Freezing one spin at a time: a lower bound for a seven-site cluster with 10 bonds in the attractive Hubbard model

The seven sites have one orbital each, and the 10 bonds are 1–2–3–4, 5–6, 1–3, 1–4, 2–4, 2–5, 3–5 and 5–7. The Hamiltonian is H = −t Σ hᵢⱼ + U Σ nᵢ↑nᵢ↓, where hᵢⱼ = Σσ (c†ᵢσ cⱼσ + h.c.) hops along a bond. Here t = 1 and U = −4, so energies are in units of t.

We bound E₀, the lowest energy of this finite lattice model with eight electrons, from below using only 7×7 matrices.

Bounds are rounded outwards (lower ones down, upper ones up), unless marked “about”. Gaps and percentages come from the printed numbers.

The one-electron levels are −3.389, −1.332, 0, 0.639, 1 (twice) and 2.082, so eight free electrons close a shell below a gap of 0.361. Minimizing the one-body part and the interaction separately gives about −24.16. From above, the best determinant found gives −19.6222 and a Lanczos vector of spin 0 over 1225 determinants gives E₀ ≤ −20.4493, a correlation energy of 0.8271.

Every multiplet has a state with four electrons of each spin. Write H = H↑ + H↓, where H↑ has the up spins' one-body terms and half of the interaction. The down electrons don't move in H↑ (a Falicov–Kimball model), so its minimum is found by freezing them on four sites, lowering those by 2, and filling the lowest four levels. H↓ has the same minimum. There are 35 patterns, in 13 symmetry classes, and all were bounded in interval arithmetic in <0.01 s. These are the lowest eight and the highest two. A bond is cut if just one of its ends holds a frozen electron.

frozen on | equivalent patterns | bonds cut | moving electrons there | energy ≥
{1, 5, 6, 7} | 2 | 5 | 3.37 | −10.4238
{1, 2, 6, 7} | 4 | 7 | 3.44 | −10.3496
{2, 3, 6, 7} | 1 | 8 | 3.51 | −10.2286
{1, 4, 5, 6} | 2 | 7 | 3.52 | −10.1660
{1, 4, 6, 7} | 1 | 6 | 3.44 | −10.1615
{2, 5, 6, 7} | 2 | 4 | 3.24 | −10.1079
{1, 2, 5, 6} | 8 | 6 | 3.42 | −9.9586
{2, 3, 5, 6} | 2 | 5 | 3.42 | −9.9575
{1, 2, 3, 5} | 2 | 5 | 3.55 | −9.5517
{1, 2, 3, 4} | 1 | 2 | 3.42 | −9.0975

With {1, 5, 6, 7} frozen, the filled levels are −4.310, −3.114, −2 and −1, and the next is 0.114. Before rounding, the filled levels add up to the table's first energy, so E₀ ≥ 2×(−10.4238) = −20.8476. That closes 89% of the distance from −24.16 to the upper bound and leaves 48% of the correlation energy.

Nothing yet makes the frozen and the moving electrons share one density, as the two spins do at Sᶻ = 0 in any multiplet. Adding Σ wᵢ(nᵢ↑ − nᵢ↓) to H↑ and subtracting it from H↓ leaves H unchanged, and keeps the halves mirror images. A moving electron now pays wᵢ and a frozen one −wᵢ. The table gives mean densities per spin and site for the pattern above, each rounded on its own, and tuned values of w, with w₁ = 0.

equivalent sites | frozen | moving | trial state | w
1, 4 | 1/2 | 0.44 | 0.45 | 0
2, 3 | 0 | 0.23 | 0.34 | 0.36
5 | 1 | 0.74 | 0.54 | 0.17
6, 7 | 1 | 0.96 | 0.93 | −0.63

lowest patterns now | bonds cut | filled levels' sum ≥ | Σw over the pattern | energy ≥
{1, 2, 6, 7} | 7 | −11.1702 | −0.9 | −10.2702
{1, 5, 6, 7} | 5 | −11.3595 | −1.09 | −10.2695
{2, 3, 5, 6} | 5 | −10.0091 | 0.26 | −10.2691
{1, 2, 5, 6} | 6 | −10.3674 | −0.1 | −10.2674
{2, 5, 6, 7} | 4 | −10.9712 | −0.73 | −10.2412
{2, 3, 6, 7} | 8 | −10.7368 | −0.54 | −10.1968

So E₀ ≥ 2×(−10.2702) = −20.5404, and the gap shrinks by 77%, to 11% of the correlation energy. For other U and electron numbers N the same steps give:

U | N | a lowest pattern at w = 0 | bonds cut | E₀ ≥ | with tuned w | E₀ ≤ (determinant)
0.5 | 8 | {1, 2, 3, 4} | 2 | −7.372 | −6.932 | −6.863
2 | 8 | {1, 2, 3, 4} | 2 | −5.227 | −4.148 | −3.586
4 | 8 | {1, 2, 3, 4} | 2 | −2.778 | −1.609 | −0.681
8 | 8 | {1, 2, 3, 4} | 2 | 1.564 | 2.847 | 4.095
16 | 8 | {1, 2, 3, 4} | 2 | 9.768 | 11.192 | 12.427
−4 | 2 | {2} | 4 | −8.186 | −8.021 | −7.622
−4 | 4 | {1, 5} | 7 | −13.651 | −13.315 | −12.475
−4 | 6 | {2, 6, 7} | 6 | −17.443 | −17.315 | −16.475
−4 | 10 | {1, 4, 5, 6, 7} | 6 | −23.835 | −23.507 | −22.809
−4 | 12 | {1, 2, 3, 4, 6, 7} | 4 | −26.458 | −26.035 | −25.757